Quantum Max Cut on the Möbius–Kantor graph

On 16 qubits, hᵢⱼ = (1 − SWAPᵢⱼ)/2 projects on a singlet. Bound the top eigenvalue λ of Σ hᵢⱼ over the 24 edges 1–2, 1–6, 1–16, 2–3, 2–13, 3–4, 3–8, 4–5, 4–15, 5–6, 5–10, 6–7, 7–8, 7–12, 8–9, 9–10, 9–14, 10–11, 11–12, 11–16, 12–13, 13–14, 14–15, 15–16.

Bounds are rounded outwards (lower ones down, upper ones up). Percentages come from the printed bounds, and the share of λ that the matching achieves is rounded down.

Any state's score bounds λ from below. A maximum cut, {1,3,5,7,9,11,13,15} | {2,4,6,8,10,12,14,16}, takes every edge, and scores 24/2 as a product state. Singlets on the matching 1–16, 2–13, 3–8, 4–15, 5–6, 7–12, 9–14, 10–11 leave 1/4 on the other edges, and score 8 + 16/4 = 12.

From above, a star of d edges has Σh ≤ (d+1)/2, so the positive parts of 2⟨h⟩ − 1 form a fractional matching. Its dual, yᵢ + yⱼ ≥ 1 with y = 1 on {2,4,6,8,10,12,14,16} (0 elsewhere), gives λ ≤ (24 + 8)/2 = 16.

Squares of Hermitian operators are nonnegative, and expand by h² = h and {hᵢⱼ, hᵢₖ} = (hᵢⱼ + hᵢₖ − hⱼₖ)/2. Images are under the 96 symmetries generated by (1 2)(3 6)(4 7)(5 8)(9 10)(11 14)(12 15)(13 16), (3 13)(4 12)(5 11)(6 16)(7 15)(8 14) and (1 6 7 12 11 10 9 14 15 4 3 2)(5 8 13 16).
  (2 − (h₁,₂ + h₁,₆ + h₁,₁₆))² = 4 − 2(h₁,₂ + h₁,₆ + h₁,₁₆) − 0.5(h₂,₆ + h₂,₁₆ + h₆,₁₆), weight 1, 16 images
The weighted sum is ≥ 0, with constant 16×4 = 64. Dropping non-edges, each coefficient of −h should reach 4:
  24 edges like 1–2: 2×2 = 4
So λ ≤ 64/4 = 16.

Diagonalization certifies 15.0334 ≤ λ ≤ 15.0335. Measured from the lower end, the stars are 6.4% off and these squares 6.4%. At level k of a hierarchy, a semidefinite program finds the best sum of squares of degree-k polynomials in Paulis or swaps:
  Pauli level 1 (5 moments): λ ≤ 24.0001, 60% off
  swap level 1 (90 moments, 0.1 s): λ ≤ 15.3425, 2.1% off
  Pauli level 2 (90 moments, 0.2 s): λ ≤ 15.2116, 1.2% off

Uncertified ⟨h⟩ at swap level 1 (in brackets, the top eigenstate), for one edge of each symmetry class: 0.64 (0.63) on 1–2.

Total spin 8 scores 0. For each lower total spin S, the top eigenvalue, and its bound from swap level 1 with ⟨hS²⟩ = S(S+1)⟨h⟩ imposed:
  S = 7, irrep [15,1], dimension 16 − 1 = 15: 3; bound 3.116
  S = 6, irrep [14,2], dimension 120 − 16 = 104: 5.782; bound 6.201
  S = 5, irrep [13,3], dimension 560 − 120 = 440: 8.307; bound 8.939
  S = 4, irrep [12,4], dimension 1820 − 560 = 1260: 10.536; bound 11.081
  S = 3, irrep [11,5], dimension 4368 − 1820 = 2548: 12.362; bound 12.786
  S = 2, irrep [10,6], dimension 8008 − 4368 = 3640: 13.701; bound 14.064
  S = 1, irrep [9,7], dimension 11440 − 8008 = 3432: 14.587; bound 14.917
  S = 0, irrep [8,8], dimension 12870 − 11440 = 1430: 15.033; bound 15.343
Only S = 0 has a bound reaching λ.

By the printed squares alone, the matching achieves 12/16 ≥ 75.0% of λ.